Hydrogen in a hard sphere with a cubic field

In atomic units and without spin, H = ½p² − 1/r − 10(x⁴ + y⁴ + z⁴ − 3x²y² − 3y²z² − 3z²x²) in the continuum ball r < 1, with ψ = 0 at its wall. Enclose E, the lowest level with L_z ≡ 0 mod 4, even parity in y and even parity in z. Levels are counted within that sector.

Bounds are rounded outwards (lower ones and floors down, upper ones up). Gaps come from the printed numbers.

Split off U = −10(x⁴ + y⁴ + z⁴ − 3x²y² − 3y²z² − 3z²x²), which is at least −10 in the ball. The rest separates, and local energies bound its first levels:
level | orbital (m) | at least | with U = −10
1 | 1s | 2.37 | −7.63
2 | 3d (0) | 14.96 | 4.96
3 | 2s | 16.57 | 6.57
4 | 5g (0) | 32.03 | 22.03

Try f = (1 − r)Y(0, 0), where Y(ℓ, m) are normalized spherical harmonics with Condon–Shortley signs, taken real and going as cos mφ.
  (x⁴ + y⁴ + z⁴ − 3x²y² − 3y²z² − 3z²x²)Y(0, 0) = r⁴[(√35/21)Y(4, 4) + (1/3)Y(4, 0)], and ⟨r⁴⟩ = 5/42.
With ⟨½p²⟩ = 5 and ⟨1/r⟩ = 5/2, E ≤ 5 − 2.5 ≤ 2.50, and the variance is 4.416. Temple's bound E ≥ ⟨H⟩ − variance/(ρ − ⟨H⟩) needs a floor ρ under level 2 but above ⟨H⟩, and 4.96 is one.

To raise it, replace U by sU − 10(1 − s), so that every level rises with s. A floor ρ for one level then stays valid at larger s. There, each negative root of (H − ρ)v = μ(H − ρ)²v in a basis gives a floor ρ + 1/μ for one of the levels below (Lehmann). With 100 polynomials, and each s chosen beforehand from their Ritz values:
s | floor used | new floors, from level 1 | seconds, given the matrices
1 | 22.03 for level 4 | 2.35, 14.27, 16.49 | 0.005
With ρ = 14.27 as the floor for level 2, the single function f gives about 2.500 − 4.416/11.77, so E ≥ 2.12. Two orthogonal functions, each normalized, do better:
function | row of H | row of H² | coefficient
(1 − r)Y(0, 0) | 2.500, 1.323 | 10.666, 40.693 | 10
(1 − r)(r − 1/2)Y(0, 0) | 1.323, 17.500 | 40.693, 449.732 | −1
That mixture has ⟨H⟩ ≈ 241.04/101 ≈ 2.387, ⟨H²⟩ ≈ 702.472/101 ≈ 6.955 and variance 1.26, so 2.28 ≤ E ≤ 2.39.

Lehmann's lower bound is Temple's for the best mixture. Here it and Ritz's upper bound use polynomials in r, x, y and z that vanish at the wall, and Δ ≈ 11.9 is the distance to level 2.
degree | functions | Lehmann from 4.96 | Lehmann from 14.27 | Ritz | gap/Δ | seconds, given the matrices
1 | 1 | 0.7 | 2.12 | 2.51 | 0.033 | 0.004
2 | 2 | 1.90 | 2.28 | 2.39 | 0.0092 | 0.003
3 | 4 | 2.17 | 2.331 | 2.375 | 0.0037 | 0.003
4 | 6 | 2.18 | 2.335 | 2.374 | 0.0033 | 0.003
5 | 10 | 2.276 | 2.344 | 2.361 | 0.0014 | 0.006
7 | 20 | 2.35736 | 2.35774 | 2.35786 | 1.0e-5 | 0.005
9 | 35 | 2.35767 | 2.357807 | 2.357841 | 2.9e-6 | 0.006
11 | 56 | 2.35783792 | 2.35783836 | 2.35783849 | 1.1e-8 | 0.007

The best function has ⟨x⁴ + y⁴ + z⁴ − 3x²y² − 3y²z² − 3z²x²⟩ ≈ 0.00329 (f has 0), and its largest weights are 0.99944 on Y(0, 0), 3.2e-4 on Y(4, 0), 2.3e-4 on Y(4, 4) and 2.2e-7 on Y(6, 4) (uncertified).

Scaling the applied field:
factor | steps in s | level 2's floor before | after | lower | upper
0.1 | 0 | 13.96 | 13.96 | 2.3738 | 2.3739
0.3 | 1 | 11.96 | 14.77 | 2.3725 | 2.3726
0.7 | 1 | 7.96 | 14.49 | 2.3661 | 2.3662
1 | 1 | 4.96 | 14.27 | 2.3578 | 2.3579
1.3 | 1 | 1.96 | 14.04 | 2.3463 | 2.3464